Classical Heisenberg spins on the bcc lattice, with J₁, J₂ and J₅

The infinite bcc lattice consists of the integer points (x, y, z) with all three coordinates even or all odd, with metric R² = x² + y² + z². Each site has a classical unit vector S in three dimensions, and H = Σ J Sᵢ·Sⱼ, counting each pair once, with couplings labelled by symmetry class.

class | R² | example | pairs per site
1 | 3 | (0,0,0) to (1,1,1) | 4
2 | 4 | (0,0,0) to (2,0,0) | 3
5 | 12 | (0,0,0) to (2,2,2) | 4

Bound the ground-state energy per site, E₀, for (J₁, J₂, J₅) = (−5, 1, 2), (5, −3, 3), (10, 11, −10) and (−3, −2, 2).

Decimal bounds are rounded outwards (lower ones down, upper ones up). The field that saturates the spins is rounded up, and gaps come from the printed bounds.

The Luttinger–Tisza method relaxes |S| = 1 on every site to ⟨|S|²⟩ = 1 on average. The energy is then a quadratic form in Fourier modes, so E₀ ≥ min λ(k), where λ is Λ = ½ Σ J e^(ik·r), summed over the separations r. Here k·r = ux + vy + wz.
Λ = 4J₁ cos u cos v cos w + J₂(cos 2u + cos 2v + cos 2w) + 4J₅ cos 2u cos 2v cos 2w

Symmetric points of the zone give:
k₁ = (0°, 0°, 0°): 4J₁ + 3J₂ + 4J₅
k₂ = (180°, 0°, 0°): 3J₂ + 4J₅ − 4J₁
k₃ = (90°, 90°, 0°): 4J₅ − J₂
k₄ = (90°, 90°, 90°): −3J₂ − 4J₅

For (−5, 1, 2), in terms of each class's mean C = ⟨Sᵢ·Sⱼ⟩, the energy per site is E = −20C₁ + 3C₂ + 8C₅ ≥ −31. A squared sum of the spins a, b, c, … of a cluster is never negative, and averaging it over the cluster's symmetry images constrains these means. Brackets give the classes of its pairs. Elaborate squares can do better than simple ones, but are listed only where they match the best bound from λ.
On the straight row a (0,0,0), b (1,1,1), c (2,2,2) [ab, bc in class 1; ac in 5], L₁ = ⟨|a − b + c|²⟩ = 3 − 4C₁ + 2C₅ ≥ 0.
On the tetrahedron a (0,0,0), b (2,0,0), c (1,−1,1), d (1,1,1) [ac, ad, bc, bd in 1; ab, cd in 2], ⟨|c + d − a − b|²⟩ = 4 − 8C₁ + 4C₂, so L₂ = 1 − 2C₁ + C₂ ≥ 0. So E + 29/2 = (7/2)L₁ + 3L₂ + (1 + C₅) ≥ 0.
In floating point, λ = −9, 31, 7, −11 at the symmetric points. A numerical search suggests the line k = (q, 0, 0). Along it, with t = cos q, λ = 18t² − 20t − 7, which is least at t = 5/9, where it is −113/9. The least found is −113/9, at k = (56.3°, 0°, 0°). A grid of N steps along each reciprocal period misses at most B(2π/N)²/8, where B sums bounds on Λ's second derivatives in those phases. With B = 84, the grids N = 8, 64, 8192 (refined only where needed, in interval arithmetic) have the least λ = −12.1421, −113/9, −113/9, and so prove E₀ ≥ −18.7, −12.66, −12.5556.
Coplanar spins at azimuth k·r on the site at r, with k = (56.3°, 0°, 0°), all at polar angle 90° (as whenever none is given), have C = (0.554844, 0.538568, −0.384295) and E ≤ −12.5555. So −12.5556 ≤ E₀ ≤ −12.5555. Relative to the size of the upper bound, the gaps were 147% (bonds), 15% (squares) and 0.00080% (Luttinger–Tisza, all from the grid and rounding). The lower bound used only ⟨|S|²⟩ = 1, so it holds for every mode. The uniform mode has eigenvalue −9, so at magnetization M, E ≥ −12.5556 + 3.5556M², and a field h ≥ 7.12, which adds −hM, saturates the spins.

For (5, −3, 3), E = 20C₁ − 9C₂ + 12C₅ ≥ −41.
On the sites of L₁, L₃ = ⟨|a + b + c|²⟩ = 3 + 4C₁ + 2C₅ ≥ 0.
On the sites of L₁, ⟨|a + 2b + c|²⟩ = 6 + 8C₁ + 2C₅, so L₄ = 3 + 4C₁ + C₅ ≥ 0.
On a (0,0,0), b (2,0,0), c (0,2,0), d (0,0,2), e (2,2,2) [ab, ac, ad in 2; bc, bd, be, cd, ce, de in a further class 3, with R² = 8; ae in 5], ⟨|2a − b − c − d + e|²⟩ = 8 − 12C₂ + 4C₅, so L₅ = 2 − 3C₂ + C₅ ≥ 0. So E + 21 = 4L₃ + L₄ + 3L₅ ≥ 0.
Here λ = 23, −17, 15, −3 at the symmetric points. A numerical search suggests the line k = (q, 0, 0). Along it, with t = cos q, λ = 18t² + 20t − 15, which is least at t = −5/9, where it is −185/9. The least found is −185/9, at k = (123.7°, 0°, 0°). With B = 120, the grids N = 8, 64, 8192 have the least λ = −20.1421, −185/9, −185/9, and so prove E₀ ≥ −29.4, −20.71, −20.5556.
Coplanar spins with k = (123.7°, 0°, 0°) have C = (−0.55484, 0.53857, −0.38430) and E ≤ −20.5555. So −20.5556 ≤ E₀ ≤ −20.5555. The gaps were 99% (bonds), 2.2% (squares) and 0.00049% (Luttinger–Tisza, all from the grid and rounding).

For (10, 11, −10), E = 40C₁ + 33C₂ − 40C₅ ≥ −113.
On the sites of L₂, ⟨|a + b + c + d|²⟩ = 4 + 8C₁ + 4C₂, so L₆ = 1 + 2C₁ + C₂ ≥ 0.
On the sites of L₅, ⟨|2a + b + c + d − e|²⟩ = 8 + 12C₂ − 4C₅, so L₇ = 2 + 3C₂ − C₅ ≥ 0. So E + 193/3 = 20L₆ + (13/3)L₇ + (107/3)(1 − C₅) ≥ 0.
Here λ = 33, −47, −51, 7 at the symmetric points. The least found is −51, at k₃. With B = 366, the grids N = 8, 64, 8192 each have the least λ = −51, and so prove E₀ ≥ −79.3, −51.45, −51.0001.
Collinear spins with k = (90°, 90°, 0°) have C = (0, −1/3, 1) and E = −51. So −51.0001 ≤ E₀ ≤ −51. The gaps were 122% (bonds), 26% (squares) and 0.00020% (Luttinger–Tisza, all from the grid and rounding).

For (−3, −2, 2), E = −12C₁ − 6C₂ + 8C₅ ≥ −26. Better, E + 13 = 3L₁ + 2L₅ ≥ 0.
Here λ = −10, 14, 10, −2 at the symmetric points. A numerical search suggests the line k = (q, 0, 0). Along it, with t = cos q, λ = 12t² − 12t − 10, which is least at t = 1/2, where it is −13. The least found is −13, at k = (60°, 0°, 0°).
Coplanar spins with k = (60°, 0°, 0°) have C = (1/2, 1/2, −1/2) and E = −13. So E₀ = −13. The gaps were 100% (bonds) and 0 (squares).